3-state Potts model on the bcc lattice, with J₁, J₃, J₄ and J₅

The infinite bcc lattice consists of the integer points (x, y, z) with all three coordinates even or all odd, with metric R² = x² + y² + z². Each site has one of 3 colours s, and H = Σ J δ(sᵢ, sⱼ), counting each pair once, with couplings labelled by symmetry class.

class | R² | example | pairs per site
1 | 3 | (0,0,0) to (1,1,1) | 4
3 | 8 | (0,0,0) to (2,2,0) | 6
4 | 11 | (0,0,0) to (3,1,1) | 12
5 | 12 | (0,0,0) to (2,2,2) | 4

Bound the ground-state energy per site, E₀, for (J₁, J₃, J₄, J₅) = (2, 1, 1, 2), (20, −13, −10, 7), (8, 2, 2, 1), (4, 1, 1, −1), (−5, −4, 2, 2) and (−8, 4, 3, −1).

With spatial averages P = ⟨δ(sᵢ, sⱼ)⟩, the energy per site is E = 4J₁P₁ + 6J₃P₃ + 12J₄P₄ + 4J₅P₅. An inequality that holds in every state of a small cluster can be averaged over all the cluster's symmetry images. That makes it a linear constraint on these moments in any configuration, periodic or not. Below, a, b, c, … are the values on a cluster's sites, in order, and brackets give the classes of their pairs. Each step adds a constraint that the last optimum violates, and minimizes E again. The steps were picked from a wider search, with the final certificate known.

For (2, 1, 1, 2), E = 8P₁ + 6P₃ + 12P₄ + 8P₅. Term by term, E ≥ 0 at the moments (P₁, P₃, P₄, P₅) = (0, 0, 0, 0).
On the tetrahedron a (1,1,−1), b (0,2,0), c (−1,−1,1), d (2,0,2) [ab in class 1; ad, bc, cd in 4; ac, bd in 5], unit weights give ⟨Σ N²⟩ = 4 + 2P₁ + 6P₄ + 4P₅ ≥ 4+1+1, or L₁ = −1 + P₁ + 3P₄ + 2P₅ ≥ 0. Here N is the total weight of the sites of one colour, and 3 integers with a given sum have the least Σ N² when as equal as possible. It was −1 at the last optimum; now linear programming gives E ≥ 4 at (0, 0, 0, 1/2).
On the tetrahedron a (2,0,0), b (0,2,0), c (1,1,1), d (0,0,2) [ac, bc, cd in 1; ab, ad, bd in 3], unit weights give ⟨Σ N²⟩ = 4 + 6P₁ + 6P₃ ≥ 4+1+1, or L₂ = −1 + 3P₁ + 3P₃ ≥ 0. It was −1; now E ≥ 16/3 at (1/3, 0, 0, 1/3).
On the regular tetrahedron a (0,0,0), b (2,2,0), c (2,0,2), d (0,2,2) [all pairs in class 3], unit weights give ⟨Σ N²⟩ = 4 + 12P₃ ≥ 4+1+1, or L₃ = −1 + 6P₃ ≥ 0. It was −1; now E ≥ 17/3 at (1/6, 1/6, 0, 5/12).
On the centred tetrahedron a (0,0,0), b (2,2,0), c (1,1,1), d (2,0,2), e (0,2,2) [ac, bc, cd, ce in 1; ab, ad, ae, bd, be, de in 3], unit weights give ⟨Σ N²⟩ = 5 + 8P₁ + 12P₃ ≥ 4+4+1, or L₄ = −1 + 2P₁ + 3P₃ ≥ 0. It was −1/6; now E ≥ 6 at (0, 1/3, 0, 1/2).
The certificate is E − 6 = 4L₁ + 2L₄, in which no term is negative. From above, a search of periodic cells suggests colour 1 where z ≡ 0 mod 3; colour 2 for 1; otherwise colour 3 (3-site cell). Per cell 0 of 12, 6 of 18, 12 of 36 and 0 of 12 pairs are alike, and the moments are (0, 1/3, 1/3, 0), so E₀ = 6.
Relative to the ordering energy (a uniformly random configuration’s energy minus this one’s), 34/3 − 6 = 16/3, the gap went 113%, 38%, 13%, 6.3%, 0, and dropping one constraint reopens it to 75% (L₁) or 6.3% (L₄). The simpler choice of colour 1 where x ≡ 0 mod 2; otherwise colour 2 (2-site cell) has moments (0, 1, 0, 1), so the certificate's nonzero terms are L₁ = 1 and L₄ = 2, and it lies 4·1 + 2·2 = 8 above the lower bound.

For (20, −13, −10, 7), E = 80P₁ − 78P₃ − 120P₄ + 28P₅. With L₁ to L₄, E ≥ −198 at (0, 1, 1, 0).
On (−2,0,0), (0,2,0), (1,1,1) [bc in 1; ab in 3; ac in 4], weights −1, 1, 1 give ⟨Σ N²⟩ = 3 + 2P₁ − 2P₃ − 2P₄ ≥ 1, or L₅ = 1 + P₁ − P₃ − P₄ ≥ 0. It was −1; now E ≥ −598/5 at (1/5, 1/5, 1, 0).
On (1,3,−1), (0,0,0), (3,1,1) [ab, bc in 4; ac in 5], weights 1, −1, 1 give ⟨Σ N²⟩ = 3 − 4P₄ + 2P₅ ≥ 1, or L₆ = 1 − 2P₄ + P₅ ≥ 0. It was −1; now E ≥ −99 at (0, 1/2, 1/2, 0).
On a (−1,1,−1), b (0,0,0), c (2,2,0), d (1,−1,1) [ab, bd in 1; bc in 3; ac, cd in 4; ad in 5], weights 1, 1, −1, 1 give ⟨Σ N²⟩ = 4 + 4P₁ − 2P₃ − 4P₄ + 2P₅ ≥ 1+1, or L₇ = 1 + 2P₁ − P₃ − 2P₄ + P₅ ≥ 0. It was −1/2; now E ≥ −98 at (1/2, 1, 1/2, 0).
The certificate is E + 98 = 76L₅ + 20L₆ + 2L₇ + 6P₅. Take colour 1 where x + y + z ≡ 0, 1 mod 4; otherwise colour 2 (4-site cell). Per cell 8 of 16, 24 of 24, 24 of 48 and 0 of 16 pairs are alike, which matches the optimum, so E₀ = −98.
Relative to the ordering energy, −30 + 98 = 68, the gap went 147%, 32%, 1.5%, 0, and dropping one constraint reopens it to 47% (L₅), 29% (L₆) or 1.5% (L₇). For general couplings the multipliers are −4J₁ − 12J₃ on L₅, −2J₁ − 6J₄ on L₆, 4J₁ + 6J₃ on L₇ and 6J₄ + 4J₅ − 2J₁ − 6J₃ on P₅. Varying J₅ alone, the proof holds for J₅ ≥ 11/2.

For (8, 2, 2, 1), E = 32P₁ + 12P₃ + 24P₄ + 4P₅. With L₁ to L₇, E ≥ 6 at (0, 1/3, 0, 1/2).
On the tetrahedron a (−1,1,−1), b (0,0,0), c (2,2,0), d (1,1,1) [ab, bd, cd in 1; ad, bc in 3; ac in 4], unit weights give ⟨Σ N²⟩ = 4 + 6P₁ + 4P₃ + 2P₄ ≥ 4+1+1, or L₈ = −1 + 3P₁ + 2P₃ + P₄ ≥ 0. It was −1/3; now E ≥ 8 at (0, 1/2, 0, 1/2).
On a (1,1,−1), b (0,0,0), c (2,2,0), d (1,−1,1), e (−1,1,1), f (2,0,2), g (0,2,2) [ab, ac, bd, be, df, eg in 1; ad, ae, bc, bf, bg, cf, cg, de, fg in 3; af, ag, cd, ce, dg, ef in 4], unit weights give ⟨Σ N²⟩ = 7 + 12P₁ + 18P₃ + 12P₄ ≥ 9+4+4, or L₉ = −5 + 6P₁ + 9P₃ + 6P₄ ≥ 0. It was −1/2; now E ≥ 26/3 at (0, 5/9, 0, 1/2).
On a (−1,−1,−1), b (2,0,0), c (0,2,0), d (1,1,1), e (0,0,2), with [ab] for δ(a, b), add these lines, whose means follow the arrows:
  2([bd] + [cd] + [de]) → 6P₁
  [bc] + [be] + [ce] → 3P₃
  2([ab] + [ac] + [ae]) → 6P₄
  2[ad] → 2P₅
Over 3⁵ states the least sum is 3, so L₁₀ = −3 + 6P₁ + 3P₃ + 6P₄ + 2P₅ ≥ 0. It was −1/3; now E ≥ 28/3 at (0, 5/9, 0, 2/3).
On a (2,0,0), b (0,2,0), c (1,−1,1), d (−1,1,1), e (0,0,2), add:
  2([ac] + [bd] + [ce] + [de]) → 8P₁
  2[cd] + [ab] + [ae] + [be] → 5P₃
  2([ad] + [bc]) → 4P₄
Over 3⁵ states the least sum is 3, so L₁₁ = −3 + 8P₁ + 5P₃ + 4P₄ ≥ 0. It was −2/9; now E ≥ 48/5 at (0, 3/5, 0, 3/5).
On a (2,0,0), b (0,2,0), c (3,1,1), d (1,3,1), e (0,0,2), f (1,1,3), add:
  2([ac] + [bd] + [ef]) → 6P₁
  [ab] + [ae] + [be] + [cd] + [cf] + [df] → 6P₃
  2([ad] + [af] + [bc] + [bf] + [ce] + [de]) → 12P₄
Over 3⁶ states the least sum is 4, so L₁₂ = −2 + 3P₁ + 3P₃ + 6P₄ ≥ 0. It was −1/5; now E ≥ 10 at (0, 5/9, 1/18, 1/2).
The certificate is E − 10 = 2L₁₀ + 2L₁₂ + 14P₁. Take colour 1 where z ≡ 0 mod 4; colour 2 for 2; otherwise colour 3 (4-site cell). Per cell 0 of 16, 16 of 24, 0 of 48 and 8 of 16 pairs are alike, and the moments are (0, 2/3, 0, 1/2), so E₀ = 10.
Relative to the ordering energy, 24 − 10 = 14, the gap went 29%, 14%, 9.5%, 4.8%, 2.9%, 0, and dropping one constraint reopens it to 2.4% (L₁₀) or 2.9% (L₁₂). The simpler choice of colour 1 where z ≡ 0 mod 3; colour 2 for 1; otherwise colour 3 (3-site cell) has moments (0, 1/3, 1/3, 0), so the certificate's nonzero term is L₁₂ = 1, and it lies 2·1 = 2 above the lower bound.

For (4, 1, 1, −1), E = 16P₁ + 6P₃ + 12P₄ − 4P₅. With L₁ to L₁₂, E ≥ 0 at (0, 5/9, 1/18, 1).
The certificate is E = 2L₁₂ + 10P₁ + 4(1 − P₅). Take colour 1 at (0,0,0); colour 2 at (0,0,2); otherwise colour 3, with periods (0,2,0), (2,0,2), (2,0,−2) (4-site cell). Per cell 0 of 16, 16 of 24, 0 of 48 and 16 of 16 pairs are alike, and the moments are (0, 2/3, 0, 1), so E₀ = 0.
Relative to the ordering energy, 10, dropping one constraint reopens the gap to 4.0% (L₁₂). The simpler choice of colour 1 where x ≡ 0 mod 2; otherwise colour 2 (2-site cell) has moments (0, 1, 0, 1), so the certificate's nonzero term is L₁₂ = 1, and it lies 2·1 = 2 above the lower bound.

For (−5, −4, 2, 2), E = −20P₁ − 24P₃ + 24P₄ + 8P₅. With L₁ to L₁₂, E ≥ −44 at (1, 1, 0, 0).
On the sites of L₅, weights 1, −1, 1 give ⟨Σ N²⟩ = 3 − 2P₁ − 2P₃ + 2P₄ ≥ 1, or L₁₃ = 1 − P₁ − P₃ + P₄ ≥ 0. It was −1; now E ≥ −23 at (1/4, 1, 1/4, 0).
The certificate is E + 23 = L₁ + 21L₁₃ + 3(1 − P₃) + 6P₅. Take colour 1 where x + y + z ≡ 0 mod 4; colour 2 for 3; otherwise colour 3 (4-site cell). Per cell 4 of 16, 24 of 24, 12 of 48 and 0 of 16 pairs are alike, which matches the optimum, so E₀ = −23.
Relative to the ordering energy, −4 + 23 = 19, the gap went 111%, 0, and dropping one constraint reopens it to 5.3% (L₁) or 111% (L₁₃). As P₁ = 1/4 + (1/4)L₁ − (3/4)L₁₃ + (3/4)(1 − P₃) − (1/2)P₅, any configuration within ε of E₀ has 1/4 − (1/12)ε ≤ P₁ ≤ 1/4 + (1/4)ε.

For (−8, 4, 3, −1), E = −32P₁ + 24P₃ + 36P₄ − 4P₅. With L₁ to L₁₃, E ≥ −80/3 at (5/6, 1/6, 0, 1).
On (0,0,0), (2,2,0), (1,1,1) [ac, bc in 1; ab in 3], weights 1, 1, −1 give ⟨Σ N²⟩ = 3 − 4P₁ + 2P₃ ≥ 1, or L₁₄ = 1 − 2P₁ + P₃ ≥ 0. It was −1/2; now E ≥ −56/3 at (7/12, 1/6, 0, 1).
On (−2,0,0), (1,1,1), (0,2,2) [bc in 1; ab in 4; ac in 5], weights 1, 1, −1 give ⟨Σ N²⟩ = 3 − 2P₁ + 2P₄ − 2P₅ ≥ 1, or L₁₅ = 1 − P₁ + P₄ − P₅ ≥ 0. It was −7/12; now E ≥ −49/3 at (7/12, 1/6, 0, 5/12).
On a (0,0,0), b (2,0,0), c (0,2,0), d (2,2,0), e (1,1,1), f (1,1,3) [ae, be, ce, de in 1; ab, ac, bd, cd, ef in a further class 2, with R² = 4; ad, bc in 3; af, bf, cf, df in 4], weights 1, 1, 1, 1, −1, 1 give ⟨Σ N²⟩ = 6 − 8P₁ + 4P₃ + 8P₄ + 6P₂ ≥ 4+1+1, or −4P₁ + 2P₃ + 4P₄ + 3P₂ ≥ 0. On a (−1,−1,−1), b (0,0,0), c (2,0,0), d (0,2,0), e (1,1,1), f (0,0,2) [ab, be, ce, de, ef in 1; bc, bd, bf in 2; cd, cf, df in 3; ac, ad, af in 4; ae in 5], weights 1, −1, 1, 1, −1, 1 give ⟨Σ N²⟩ = 6 − 6P₁ + 6P₃ + 6P₄ − 2P₅ − 6P₂ ≥ 1+1, or 2 − 3P₁ + 3P₃ + 3P₄ − P₅ − 3P₂ ≥ 0. Adding these two cancels P₂ and leaves L₁₆ = 2 − 7P₁ + 5P₃ + 7P₄ − P₅ ≥ 0. It was −5/3; now E ≥ −512/59 at (77/177, 47/177, 0, 50/177).
On a (0,0,0), b (2,0,0), c (0,2,0), d (2,2,0), e (1,1,1), f (1,1,3) [ae, be, ce, de in 1; ab, ac, bd, cd, ef in 2; ad, bc in 3; af, bf, cf, df in 4], weights 1, 1, 1, 1, −1, 1 give ⟨Σ N²⟩ = 6 − 8P₁ + 4P₃ + 8P₄ + 6P₂ ≥ 4+1+1, or −4P₁ + 2P₃ + 4P₄ + 3P₂ ≥ 0. On a (0,0,0), b (2,0,0), c (0,2,0), d (1,1,1), e (3,1,1), f (1,3,1), g (1,1,3) [ad, bd, be, cd, cf in 1; ab, ac, de, df, dg in 2; bc, ef, eg, fg in 3; ae, af, ag, bf, bg, ce, cg in 4], weights 1, 1, 1, −1, 1, 1, 1 give ⟨Σ N²⟩ = 7 − 2P₁ + 8P₃ + 14P₄ − 2P₂ ≥ 4+4+1, or −1 − P₁ + 4P₃ + 7P₄ − P₂ ≥ 0. Adding these two with weights 1 and 3 cancels P₂ and leaves L₁₇ = −3 − 7P₁ + 14P₃ + 25P₄ ≥ 0. It was −412/177; now E ≥ −92/11 at (7/11, 14/33, 2/33, 1/11).
On a (−1,−1,−1), b (0,0,0), c (2,0,0), d (0,2,0), e (1,1,1), f (0,0,2) [ab, be, ce, de, ef in 1; bc, bd, bf in 2; cd, cf, df in 3; ac, ad, af in 4; ae in 5], weights 1, −1, 1, 1, −1, 1 give ⟨Σ N²⟩ = 6 − 6P₁ + 6P₃ + 6P₄ − 2P₅ − 6P₂ ≥ 1+1, or 2 − 3P₁ + 3P₃ + 3P₄ − P₅ − 3P₂ ≥ 0. On a (0,0,−2), b (0,−2,0), c (−2,0,0), d (0,0,0), e (2,0,0), f (−1,1,1), g (1,1,1) [cf, df, dg, eg in 1; ad, bd, cd, de, fg in 2; ab, ac, ae, bc, be in 3; af, ag, bf, bg, cg, ef in 4; ce in a further class 6, with R² = 16], weights 1, 1, 1, −1, 1, 1, 1 give ⟨Σ N²⟩ = 7 + 10P₃ + 12P₄ − 6P₂ + 2P₆ ≥ 4+4+1, or −1 + 5P₃ + 6P₄ − 3P₂ + P₆ ≥ 0. On a (1,1,−1), b (0,0,0), c (2,0,0), d (0,2,0), e (2,2,0), f (1,1,1), g (1,1,3) [ab, ac, ad, ae, bf, cf, df, ef in 1; af, bc, bd, ce, de, fg in 2; be, cd in 3; bg, cg, dg, eg in 4; ag in 6], weights −1, 1, 1, 1, 1, −2, 1 give ⟨Σ N²⟩ = 10 − 24P₁ + 4P₃ + 8P₄ + 8P₂ − 2P₆ ≥ 1+1, or 4 − 12P₁ + 2P₃ + 4P₄ + 4P₂ − P₆ ≥ 0. Adding these three with weights 1, 3 and 3 cancels P₂ and P₆ and leaves L₁₈ = 11 − 39P₁ + 24P₃ + 33P₄ − P₅ ≥ 0. It was −19/11; now E ≥ −719/87 at (199/348, 79/174, 3/116, 13/29).
On a (1,1,−1), b (0,0,0), c (0,2,0), d (2,2,0), e (1,−1,1), f (−1,1,1), g (3,1,1), k (1,3,1), l (0,0,2), m (2,0,2), o (2,2,2), p (1,1,3), add:
  −3([ab] + [ad] + [be] + [cf] + [ck] + [dg] + [em] + [fl] + [gm] + [ko] + [lp] + [op]) − 4([ac] + [bf] + [dk] + [el] + [go] + [mp]) → −60P₁
  2([af] + [ak] + [ef] + [ep] + [gk] + [gp]) → 12P₃
  4([am] + [bg] + [cp] + [de] + [fo] + [kl]) + 3([al] + [ao] + [bk] + [bp] + [ce] + [cg] + [df] + [dp] + [eo] + [fm] + [gl] + [km]) → 60P₄
  −12([bo] + [cm] + [dl]) → −36P₅
Over 3¹² states the least sum is −36, so L₁₉ = 3 − 5P₁ + P₃ + 5P₄ − 3P₅ ≥ 0. It was −18/29; now E ≥ −413/51 at (109/204, 25/102, 9/68, 7/17).
The certificate is E + 413/51 = 3L₁₆ + (44/153)L₁₇ + (10/51)L₁₈ + (41/153)L₁₉. Take colour 1 where x − z ≡ 0 mod 3; colour 2 for 1; otherwise colour 3 (3-site cell). Per cell 6 of 12, 3 of 18, 6 of 36 and 6 of 12 pairs are alike, and the moments are (1/2, 1/6, 1/6, 1/2), so −413/51 ≤ E₀ ≤ −8. The gap, (10/51)·(1/2) = 5/51, comes from L₁₈ = 1/2. The search did not close it.
Relative to the ordering energy, 8 + 8 = 16, the gap went 117%, 67%, 52%, 4.2%, 2.3%, 1.7%, 0.61%, and dropping one constraint widens it to 1.9% (L₁₆), 4.2% (L₁₇), 2.3% (L₁₈) or 1.7% (L₁₉). The simpler choice of colour 1 where x ≡ 0 mod 2; otherwise colour 2 (2-site cell) has moments (0, 1, 0, 1), so the certificate's nonzero terms are L₁₆ = 6, L₁₇ = 11, L₁₈ = 34 and L₁₉ = 1, and it lies 3·6 + (44/153)·11 + (10/51)·34 + (41/153)·1 = 1433/51 above the lower bound.

The searches whose results were kept took 2 s.